Contact forces on a line: energy bounds for ABCD with masses 4 : 1 : 2 : 4

Particles on a continuous line, at zero total momentum, have H = Σpᵢ²/2mᵢ − Σgᵢⱼ δ(xᵢ − xⱼ), with ħ = 1, masses m_A = 4, m_B = 1, m_C = 2 and m_D = 4, and couplings g_AB = 1, g_AC = 4, g_AD = 2, g_BC = 1, g_BD = 2 and g_CD = 3. Bound the bottom E of the spectrum of ABCD, and test its stability.

Bounds given as decimals are rounded outwards (lower ones down, upper ones up), and decimal values of ε down. Percentages come from the printed numbers.

Pairs. If the kinetic energy is shared out as Σaᵢⱼpᵢⱼ², with pᵢⱼ conjugate to xᵢ − xⱼ, each attractive pair contributes at least −g²/4a. With μ the reduced mass, the naive a = 1/(6μ) drops the pairs' overall motion, and Hall and Post's a = (mᵢ + mⱼ)/(2μΣm) does not. Their optimized version also mixes spectators' momenta into each pᵢⱼ (particles are numbered alphabetically). Percentages are gaps to the best upper bound, relative to its size.
The attractive pairs AB, AC, AD, BC, BD and CD get a = (5/24, 1/8, 1/12, 1/4, 5/24, 1/8) and E ≥ −6/5 − 32 − 12 − 1 − 24/5 − 18 = −69 (110%), or a = (25/88, 9/44, 2/11, 9/44, 25/88, 9/44) and E ≥ −22/25 − 176/9 − 11/2 − 11/9 − 88/25 − 11 = −3751/90 (27%). With p₁₂ = (p₁ − p₂)/2 + (76/181)p₃ + (143/362)p₄, p₁₃ = (p₁ − p₃)/2 + (4/37)p₂ + (3/37)p₄, p₁₄ = (p₁ − p₄)/2 − (1/36)p₂ + (5/72)p₃, p₂₃ = (p₂ − p₃)/2 − (8/21)p₁ − (137/378)p₄, p₂₄ = (p₂ − p₄)/2 − (145/358)p₁ − (147/358)p₃ and p₃₄ = (p₃ − p₄)/2 − (1/84)p₁ − (5/42)p₂, the shares can be a = (0.15271, 0.28603, 0.14116, 0.16563, 0.31485, 0.22689), rounded down, and E ≥ −37.31 (14%).

Orderings. Cut space into the orderings of the particles, and split each contact's g into shares y and y′ for the two orderings that meet there. In one ordering, give the particles numbers u that step up by y from left to right. Completing the squares |∂ᵢΨ + 2mᵢuᵢΨ|², with Σmu shifted to 0, absorbs those shares and leaves the energy ε = −2[Σmu² − (Σmu)²/Σm], so E ≥ min ε. One choice is y = g/2. Another is Barta's, 2mᵢuᵢ = −∂ᵢ ln ψ for ψ = exp(−Σκᵢⱼ|xᵢ − xⱼ|) with κ = μg, and then ε is ψ's local energy. Mirror images are counted together.
Here κ = 4/5 (AB), 16/3 (AC), 4 (AD), 2/3 (BC), 8/5 (BD) and 4 (CD).
ordering | ε for y = g/2 | 2mu from ψ | its ε
ABCD | −287/11 | −152/15, −22/15, 2, 48/5 | −26.44
ABDC | −287/11 | −152/15, −22/15, 8/5, 10 | −39.24
ACBD | −551/11 | −152/15, 2/3, −2/15, 48/5 | −24.48
ACDB | −687/11 | −152/15, 2/3, 32/5, 46/15 | −22.77
ADBC | −19 | −152/15, −8/5, 26/15, 10 | −39.66
ADCB | −273/11 | −152/15, −8/5, 26/3, 46/15 | −36.64
BACD | −647/11 | −46/15, −128/15, 2, 48/5 | −26.33
BADC | −224/11 | −46/15, −128/15, 8/5, 10 | −39.13
BCAD | −389/11 | −46/15, −26/3, 32/15, 48/5 | −35.57
BDAC | −344/11 | −46/15, −32/5, −8/15, 10 | −34.86
CABD | −367/11 | −10, 8/15, −2/15, 48/5 | −36.57
CBAD | −133/11 | −10, −26/15, 32/15, 48/5 | −38.60
Halving is limited by ACDB, where u = (0, 2, 7/2, 9/2) and E ≥ −2[309/4 − (45/2)²/11] = −687/11 (90%). Barta's choice is limited by ADBC, and gives E ≥ −39.66 (21%).

Best shares. Maximizing min ε, with y + y′ ≥ g at each contact, is a convex problem, whose solution is rounded here. The last column compares its multipliers with the orderings' probabilities in the best one-term trial state, each rounded so that they add up to 1.
ordering | y | ε | probability
ABCD | 0.607, 1.138, 1.052 | −33.03 | 0.032 / 0.034
ABDC | 0.491, 0.989, 1.948 | −33.01 | 0.041 / 0.036
ACBD | 1.743, −0.138, 1.254 | −33.04 | 0.037 / 0.041
ACDB | 1.657, 0.878, 0.746 | −33.01 | 0.114 / 0.128
ADBC | 1.029, 1.011, 1.389 | −33.04 | 0.043 / 0.039
ADCB | 1.089, 2.122, −0.389 | −33.03 | 0.120 / 0.116
BACD | 0.393, 1.695, 0.894 | −33.01 | 0.112 / 0.117
BADC | 0.509, 1.148, 2.106 | −33.03 | 0.134 / 0.123
BCAD | −0.498, 2.305, 0.911 | −33.03 | 0.128 / 0.128
BDAC | 0.773, 0.852, 2.343 | −33.03 | 0.147 / 0.148
CABD | 2.257, 0.032, 1.227 | −33.01 | 0.048 / 0.047
CBAD | 1.498, 0.968, 0.971 | −33.01 | 0.044 / 0.043
So E ≥ −33.04, and with six decimals in y, E ≥ −33.02 (0.46%, 0.1 s).

Upper bounds. The state exp(−Σ c × gap between neighbours) is continuous if each rate c depends only on the two groups that the gap separates, and an ordering then has weight Π1/c, as does its mirror image.
Barta's ψ has c = 152/15 (A|BCD), 46/15 (B|ACD), 10 (C|ABD), 48/5 (D|ABC), 58/5 (AB|CD), 142/15 (AC|BD) and 176/15 (AD|BC), and the weighted mean of its unrounded ε gives E ≤ −32.64. Rates (11, 3.2, 9.5, 10, 12, 10, 11) give −32.74, and a sum of six such terms gives −32.87 (6.0 s).

Result. The same method bounds the fragments, whose energies are the break-up thresholds. For the whole cluster, −33.02 ≤ E ≤ −32.87. The thresholds obey E(ACD) ≥ −27.43, E(BD) + E(AC) ≥ −12.27, E(ABC) ≥ −12.16 and E(BCD) ≥ −9.13, and the rest are no lower than the last, so ABCD is stable by at least 5.4.